Temple's bound for H₁₀⁹⁺ as a pentagonal antiprism

Nuclei 1–5 (charge 1) are at height z = 0.9, 1.275 from the z axis, at azimuths 0°, 72°, …, 288°; nuclei 6–10 (charge 1) are at height z = −0.9, 1.275 from the z axis, at azimuths 36°, 108°, …, 324°. They are held fixed. An electron in ℝ³, at distances r₁, …, r₁₀ from them, has H = −½Δ − 1/r₁ − … − 1/r₁₀ in atomic units. We enclose its ground energy E from a trial function's mean ⟨H⟩ and variance σ².

Bounds are rounded outwards (lower ones down, upper ones up), and gaps come from the printed numbers. Each basis's ⟨H⟩ and Eckart's numerator are rounded up, and ρ and Eckart's denominator down.

The point group D₅d makes all 10 sites equivalent. The distances, which the sums use unrounded, are
site | to 1–10 | others' charge/distance, summed | ⟨H⟩ in its 1s orbital
1 | 1.50 (×2), 1.96 (×2), 2.43 (×2), 2.74 (×2), 3.12 | 4.23 | −4.47

The ground state has no node, so the group leaves it unchanged, and all trial functions below are invariant too. If ρ is at most the next level of that symmetry, then ⟨(H−E)(H−ρ)⟩ ≥ 0, so E ≥ ⟨H⟩ − σ²/(ρ − ⟨H⟩) once ⟨H⟩ < ρ. Birman–Schwinger with N Sturmian shells on each of the 10 sites and a bounded tail certifies these floors under the first three such levels:
N | lowest | second | third | time
2 | −8.15 | −6.56 | −6.31 | 30 ms
4 | −5.67 | −3.82 | −3.67 | 20 ms
6 | −5.58 | −3.59 | −3.46 | 30 ms
8 | −5.57 | −3.58 | −3.45 | 60 ms
12 | −5.57 | −3.58 | −3.45 | 0.3 s
19 | −5.561 | −3.570 | −3.446 | 5.4 s
So take ρ = −3.57.

As a first trial function u, add up
10e^(−0.8rᵢ²) + 4e^(−5rᵢ²) for i = 1–10.
With T = −½Δ and V = T − H, normalized u has ⟨T⟩ = 0.56, ⟨V⟩ = 5.88, ‖Tu‖² = 1.142, 2⟨Tu,Vu⟩ = 8.336 and ⟨V²⟩ = 36.370. So ⟨H⟩ is in [−5.32, −5.31] and σ² = ‖Hu‖² − ⟨H⟩² ≈ 1.142 − 8.336 + 36.370 − 28.295, from unrounded integrals, is at most 0.883, which gives E ≥ −5.32 − 0.883/1.74 ≥ −5.83.

Now give each site Gaussians with exponents 0.04×2.5ʲ, j = 0–31 for s, 1–10 for p, 1–6 for d and 2–4 for f, and keep their combinations of that symmetry; the interval integrals take 34 s. Temple uses the Ritz vector, and Lehmann's bound is Temple's maximized over the basis, which grows in j or in angular momentum, whichever gives the smaller σ². The split is the percentage of σ² within 0.1 of a site, from 0.1 to 1, and beyond 1 (uncertified).
basis | size | ⟨H⟩ | σ² ≤ | split | Temple | Lehmann | its gap/(−E)
s, j≤3 | 4 | −5.311 | 1.15 | 24/52/24 | −5.98 | −5.90 | 11%
sp, j≤3 | 10 | −5.507 | 0.601 | 37/51/12 | −5.82 | −5.80 | 5.3%
sp, j≤6 | 19 | −5.540 | 0.332 | 67/17/16 | −5.71 | −5.70 | 2.9%
sp, j≤10 | 31 | −5.5421 | 0.135 | 36/25/39 | −5.611 | −5.589 | 0.84%
spd, j≤10 | 49 | −5.5601 | 0.0457 | 97/1/2 | −5.584 | −5.578 | 0.32%
spd, j≤15 | 54 | −5.56012 | 0.00604 | 77/8/15 | −5.5632 | −5.5630 | 0.052%
spd, j≤20 | 59 | −5.560124 | 0.00187 | 27/25/48 | −5.56107 | −5.56062 | 0.0089%
spdf, j≤20 | 71 | −5.560269 | 0.000502 | 94/3/3 | −5.56053 | −5.56052 | 0.0045%
spdf, j≤25 | 76 | −5.5602691 | 8.28×10⁻⁵ | 61/19/20 | −5.560311 | −5.560309 | 0.00072%
spdf, j≤31 | 82 | −5.5602691 | 3.85×10⁻⁵ | 15/41/44 | −5.560289 | −5.560286 | 0.00030%
In the last row Temple's bound is 3.85×10⁻⁵/1.99 ≈ 1.9×10⁻⁵ under ⟨H⟩, and beats the Sturmian floor −5.561.

Raising the top exponent from 381 to 37253 divides σ² by 7.6 and lifts Temple's bound by 0.021, while the unrounded ⟨H⟩ moves by 4×10⁻⁶. In the row spd, j≤20, Lehmann's vector cuts Temple's error, measured from −5.5602691, 2.3-fold although only 98% of it is the wanted state; 2% is the last row's second Ritz state, at −3.57.

Leaving out some of the 82 functions moves the two unrounded bounds as follows:
left out | ⟨H⟩ rises by | Lehmann falls by
j>10 | 4.4×10⁻⁶ | 0.0047
exponents up to 0.1 | 1.7×10⁻⁶ | 2.7×10⁻⁶
p | 0.0031 | 0.0043
d | 0.0034 | 0.00029
f | 0.00014 | 6.1×10⁻⁵

The second level's floor from N = 2, −6.56, is under E itself and can't serve as ρ. With ρ = −3.82 from N = 4, Temple's last gap would be 2.2×10⁻⁵ in place of 1.9×10⁻⁵. Ignoring symmetry, ρ couldn't exceed the first excited level, about −4.751 (uncertified), which would widen the gap at least 2.4-fold. Lehmann's method with two levels under ρ = −3.45 gives E ≥ −5.560286, no gain. Its floor for the second level of this symmetry is no better than the Sturmian one, which, with the second Ritz value, puts that level in [−3.5700, −3.5687], which is [1.9902, 1.9916] above E. By Eckart's inequality, at most (⟨H⟩ − E)/(ρ − E) ≤ 1.7×10⁻⁵/1.99 ≤ 8.6×10⁻⁶ of the last Ritz vector's squared norm lies outside the true state. Altogether −5.560286 ≤ E ≤ −5.5602691.